Stacking of close-packed layers, with J₁, J₂, J₃, J₅ and K

An infinite stack of close-packed layers has each layer in position A, B or C, unlike the one below. Let σᵢ = +1 if the step to layer i is A→B, B→C or C→A, and −1 otherwise. The energy is the sum over i of w = −J₁σᵢ₋₁σᵢ − J₂σᵢ₋₂σᵢ − J₃σᵢ₋₃σᵢ − J₅σᵢ₋₅σᵢ − Kσᵢ₋₃σᵢ₋₂σᵢ₋₁σᵢ. Bound the least energy per layer, E₀, over all sequences, for (J₁, J₂, J₃, J₅, K) = (−1, −2, −4, −5, −3), (−2, −2, 1, −1, 1) and (2, −2, −1, −2, −2).

Call a layer h if its two neighbours have the same position, and c otherwise. Then σ changes sign exactly at the h layers, so the letters fix every term. A sequence is a walk v → v′ on 16 states, the last four symbols, and w(x) is the cost of appending x. For any function u, u(v′) − u(v) telescopes, so E₀ ≥ min [w + u(v′) − u(v)] over all steps. Any cycle's mean cost is an upper bound, and the best u reaches the minimum mean cycle.

For (−1, −2, −4, −5, −3), no step is cheaper than appending h to cccc, so E₀ ≥ −1 − 2 − 4 − 5 − 3 = −15.

v | w(c) | w(h)
cccc | 15 | −15
ccch | −7 | 7
cchc | −9 | 9
cchh | 5 | −5
chcc | 5 | −5
chch | 3 | −3
chhc | 1 | −1
chhh | −5 | 5
hccc | 5 | −5
hcch | 3 | −3
hchc | 1 | −1
hchh | −5 | 5
hhcc | 15 | −15
hhch | −7 | 7
hhhc | −9 | 9
hhhh | 5 | −5

Write the state as abde, with c = +1 and h = −1. A linear program finds the best polynomial u of each degree.
Karp's algorithm finds the cycle (cchhh) = 10H, which gives E₀ ≤ −37/5. Gaps are relative to the full range of the energy per layer, from the minimum to the maximum mean cycle, 112/5.
Degree 1, 4 coefficients: u = (−2d − 7e)/3 gives E₀ ≥ −31/3, a gap of 13%.
Degree 2, 10 coefficients: u = (5a + 3b − 20ab − 18bd − 5be − 14de)/5 gives E₀ ≥ −37/5. Then no excess Δ = w + u(v′) − u(v) + 37/5 is negative:

v | u | Δ(c) | Δ(h)
cccc | −49/5 | 112/5 | 0
ccch | −11/5 | 28/5 | 16
cchc | 3 | 8/5 | 116/5
cchh | −3/5 | 88/5 | 0
chcc | 31/5 | 12/5 | 0
chch | 49/5 | 48/5 | 0
chhc | 23/5 | 0 | 8/5
chhh | −3 | 0 | 12/5
hccc | −19/5 | 32/5 | 4
hcch | 19/5 | 48/5 | 0
hchc | 9 | 28/5 | 36/5
hchh | 27/5 | 8/5 | 4
hhcc | −19/5 | 112/5 | 0
hhch | −1/5 | 48/5 | 20
hhhc | −27/5 | 0 | 108/5
hhhh | −13 | 20 | 12/5

Δ vanishes along chhh → hhhc → hhcc → hcch → cchh → chhh, which repeats (cchhh), the polytype 10H with layers ABCACACBAB, so E₀ = (J₁ − J₂ + J₃ + 5J₅ + 3K)/5 = −37/5. No other cycle ties. A cheapest fault, …(cchhh) cchcchhh (cchhh)…, pays 48/5 on hcch → cchc and 8/5 on cchc → chcc, or 56/5 in all. Now vary J₂ alone. As E₀ is concave, certificates at the crossings and limits (not shown) prove the whole table.

a ground state | E₀ | range
(ch) = 4H | 3 + J₂ | J₂ ≤ −13
(chchh) = 10H | (3J₂ − 11)/5 | −13 ≤ J₂ ≤ −7
(cchhh) = 10H | (−39 − J₂)/5 | −7 ≤ J₂ ≤ 1
(h) = 2H | −7 − J₂ | J₂ ≥ 1

For (−2, −2, 1, −1, 1), no step is cheaper than appending h to chhc, so E₀ ≥ −2 − 2 − 1 − 1 − 1 = −7.

v | w(c) | w(h)
cccc | 3 | −3
ccch | −1 | 1
cchc | 5 | −5
cchh | 1 | −1
chcc | 1 | −1
chch | 1 | −1
chhc | 7 | −7
chhh | −1 | 1
hccc | 1 | −1
hcch | 1 | −1
hchc | 7 | −7
hchh | −1 | 1
hhcc | 3 | −3
hhch | −1 | 1
hhhc | 5 | −5
hhhh | 1 | −1

Karp's algorithm finds the cycle (chchh) = 10H, which gives E₀ ≤ −17/5. Gaps are relative to the full range, 32/5.
Degree 1, 4 coefficients: u = 3d/2 gives E₀ ≥ −4, a gap of 9.4%.
Degree 2, 10 coefficients: u = (3a + b + 4d − 3e − 5bd)/5 gives E₀ ≥ −17/5. Then no excess Δ = w + u(v′) − u(v) + 17/5 is negative:

v | u | Δ(c) | Δ(h)
cccc | 0 | 32/5 | 8/5
ccch | 6/5 | 8/5 | 24/5
cchc | 2/5 | 48/5 | 4/5
cchh | 8/5 | 4/5 | 0
chcc | 8/5 | 8/5 | 4/5
chch | 14/5 | 4/5 | 0
chhc | −2 | 64/5 | 0
chhh | −4/5 | 0 | 16/5
hccc | −6/5 | 28/5 | 24/5
hcch | 0 | 24/5 | 4
hchc | −4/5 | 64/5 | 0
hchh | 2/5 | 0 | 16/5
hhcc | 2/5 | 24/5 | 0
hhch | 8/5 | 0 | 16/5
hhhc | −16/5 | 12 | 16/5
hhhh | −2 | 16/5 | 12/5

Δ vanishes along hchh → chhc → hhch → hchc → chch → hchh, which repeats (chchh), the polytype 10H with layers ABCBABACAB, so E₀ = (J₁ + 3J₂ − 3J₃ + 5J₅ − K)/5 = −17/5. No other cycle ties. A cheapest fault, …(chchh) chchchh (chchh)…, pays 4/5 on chch → hchc. Now vary K alone.

a ground state | E₀ | range
(cchh) = 12R | K | K ≤ −4
(chh) = 9R | (K − 8)/3 | −4 ≤ K ≤ −1
(chchh) = 10H | (−16 − K)/5 | −1 ≤ K ≤ 3/2
(ch) = 4H | −2 − K | K ≥ 3/2

For (2, −2, −1, −2, −2), no step is cheaper than appending c to chhh, so E₀ ≥ −2 − 2 + 1 − 2 − 2 = −7.

v | w(c) | w(h)
cccc | 5 | −5
ccch | −5 | 5
cchc | −5 | 5
cchh | −3 | 3
chcc | 1 | −1
chch | −1 | 1
chhc | −1 | 1
chhh | −7 | 7
hccc | 1 | −1
hcch | −1 | 1
hchc | −1 | 1
hchh | −7 | 7
hhcc | 5 | −5
hhch | −5 | 5
hhhc | −5 | 5
hhhh | −3 | 3

Karp's algorithm finds the cycle (cccch) = 10H, which gives E₀ ≤ −13/5. Gaps are relative to the full range, 38/5.
Degree 1, 4 coefficients: u = e/2 gives E₀ ≥ −6, a gap of 45%.
Degree 2, 10 coefficients: u = (4a + 7b + 15d + 22e − 30ab − 18ad − 31bd − 36be − 36de)/22 gives E₀ ≥ −35/11, a gap of 7.7%.
Degree 3, 14 coefficients: u = (6a + 7b + 13d + 14e − 11ab − 6ad + ae − 12bd − 12be − 13de − 6abd − 2abe)/10 gives E₀ ≥ −13/5. Then no excess Δ = w + u(v′) − u(v) + 13/5 is negative:

v | u | Δ(c) | Δ(h)
cccc | −21/10 | 38/5 | 0
ccch | 3/10 | 0 | 36/5
cchc | 27/10 | 0 | 34/5
cchh | −1/10 | 12/5 | 0
chcc | 51/10 | 0 | 0
chch | 19/10 | 6/5 | 0
chhc | 27/10 | 0 | 0
chhh | −57/10 | 0 | 34/5
hccc | 3/2 | 0 | 2/5
hcch | 7/2 | 4/5 | 0
hchc | 3/2 | 26/5 | 4
hchh | −17/10 | 0 | 28/5
hhcc | 11/10 | 8 | 0
hhch | −9/10 | 0 | 34/5
hhhc | −13/10 | 0 | 8
hhhh | −17/2 | 34/5 | 28/5

Δ vanishes along ccch → cchc → chcc → hccc → cccc → ccch, which repeats (cccch), the polytype 10H with layers ABCABCBACB, so E₀ = (J₃ + 5J₅ − 3J₁ − J₂ − K)/5 = −13/5. The only other such cycle, (cchhh) = 10H, shares no state with it, so there is no residual entropy. Now vary J₂ alone.

a ground state | E₀ | range
(ch) = 4H | 2 + J₂ | J₂ ≤ −13/2
(chchh) = 10H | (3J₂ − 3)/5 | −13/2 ≤ J₂ ≤ −4
(cch) = 6H | (J₂ − 5)/3 | −4 ≤ J₂ ≤ −5/2
(cccch) = 10H | (−15 − J₂)/5 | −5/2 ≤ J₂ ≤ 5
(h) = 2H | 1 − J₂ | J₂ ≥ 5